Casimir inequalities for a spin-½ Heisenberg strip with four sites and two squares per cell

Each cell n ∈ ℤ has spins aₙ, bₙ, cₙ and dₙ of length ½ (ħ = 1), and

H = Σₙ [aₙ·bₙ + 2 (aₙ·cₙ + bₙ·dₙ + cₙ·dₙ) + aₙ·aₙ₊₁ + bₙ·bₙ₊₁].

Bound the ground-state energy per cell, e, in exact rationals by adding angular momenta.

Bounds and percentage ranges are rounded outwards (lower ends down, upper ends up). The gap and percentages come from the printed bounds.

Averaged over n, let x = ⟨aₙ·bₙ⟩, y = ⟨aₙ·cₙ + bₙ·dₙ⟩/2, z = ⟨aₙ·aₙ₊₁ + bₙ·bₙ₊₁⟩/2 and u = ⟨cₙ·dₙ⟩, so that e = x + 4y + 2z + 2u. A block here is two groups of spins, with one coupling inside each and one between them. The pairs in a group of total length A add up to [A(A + 1) − Σs(s + 1)]/2, and groups of lengths A ≥ B have a scalar product in [−B(A + 1), AB]. A block's lowest level, averaged over its images under the lattice's symmetries, is a linear inequality on the means, and a linear program combines these.

Single bonds give x ≥ −3/4, y ≥ −3/4, z ≥ −3/4 and u ≥ −3/4, so e ≥ −3/4 − 3 − 3/2 − 3/2 = −27/4 = −6.75.

Blocks of three spins:
- a₁·(b₁ + c₁) ≥ −½×(1 + 1), so x + y ≥ −1 (the last optimum had −3/2).
- a₁·(b₁ + a₂) ≥ −½×(1 + 1), so x + z ≥ −1 (was −3/2).
- a₁·(c₁ + a₂) ≥ −½×(1 + 1), so y + z ≥ −1 (was −3/2).
- d₁·(b₁ + c₁) ≥ −½×(1 + 1), so y + u ≥ −1 (was −3/2).
Then e = (1/2)(x + y) + (1/2)(x + z) + (3/2)(y + z) + 2(y + u) ≥ −1/2 − 1/2 − 3/2 − 2 = −9/2 = −4.5. An optimal point is x = −1/2, y = −1/2, z = −1/2, u = −1/2.

Blocks of four spins:
- a₂·(a₁ + c₂ + a₃) ≥ −½×(3/2 + 1), so y + 2z ≥ −5/4 (was −3/2).
Then e = (x + y) + (y + 2z) + 2(y + u) ≥ −1 − 5/4 − 2 = −17/4 = −4.25. An optimal point is x = −1/4, y = −3/4, z = −1/4, u = −1/4. Such blocks of five or six gain nothing in x, y, z and u alone.

All two-group blocks of up to six among nine consecutive spins (ordered a₁, b₁, c₁, d₁, a₂, …), with 16 unknowns, stay at −17/4.

From above, take products of blocks in which two groups at full length are coupled to their least total spin. The projection theorem gives the moments, and a bond between blocks has their product. Periods of 1 and 2 cells were searched.
- Single spins, repeated every two cells: point a₁, d₁, b₂, c₂ up and b₁, c₁, a₂, d₂ down. Then x = −1/4, y = −1/4, z = −1/4 and u = −1/4, so e ≤ −9/4 = −2.25.
- Pairs, repeated every cell: couple a₁ with c₁ to a singlet, so that ⟨a₁·c₁⟩ = −3/4; likewise b₁ with d₁. Then x = 0, y = −3/4, z = 0 and u = 0, so e ≤ −3.
- Up to five spins, repeated every cell: couple a₁ + d₁ (spin 1) with b₁ + c₁ (spin 1) to a singlet, so that, for example, ⟨a₁·b₁⟩ = −1/2. Then x = −1/2, y = −1/2, z = 0 and u = −1/2, so e ≤ −7/2 = −3.5.

Numerically, locally translation-invariant density matrices on 11 spins certify e ≥ −3.739 (0.9 s for the best cluster tried), and a matrix-product state of bond dimension 32 certifies e ≤ −3.708 (0.7 s). The gap between the rational bounds −17/4 and −7/2 is 0.750, about 20% of |e| ≈ 3.708. By the numerical bounds, the rational lower bound's own error is 68 to 73% of that gap.

The matrix-product state has x = −0.3664, y = −0.5388, z = −0.1637 and u = −0.4296 (uncertified). Its excess over −17/4 is the sum of each inequality's slack times its multiplier:

inequality | slack | multiplier | product
x + y ≥ −1 | 0.0948 | 1 | 0.0948
y + 2z ≥ −5/4 | 0.3838 | 1 | 0.3838
y + u ≥ −1 | 0.0316 | 2 | 0.0632

These products, from the rounded means, add up to 0.5418.

With coupling J on the y and u bonds, e = x + 2Jy + 2z + Ju. Other blocks then matter too:
- a₂·(a₁ + b₂ + a₃) ≥ −½×(3/2 + 1), so x + 2z ≥ −5/4.
- a₂·(a₁ + b₂ + c₂ + a₃) ≥ −½×(2 + 1), so x + y + 2z ≥ −3/2.

J | optimal x, y, z, u | e ≥
0 to 1 | −3/4, −1/4, −1/4, −3/4 | −5/4 − (5/4)J
1 to 4 | −1/4, −3/4, −1/4, −1/4 | −3/4 − (7/4)J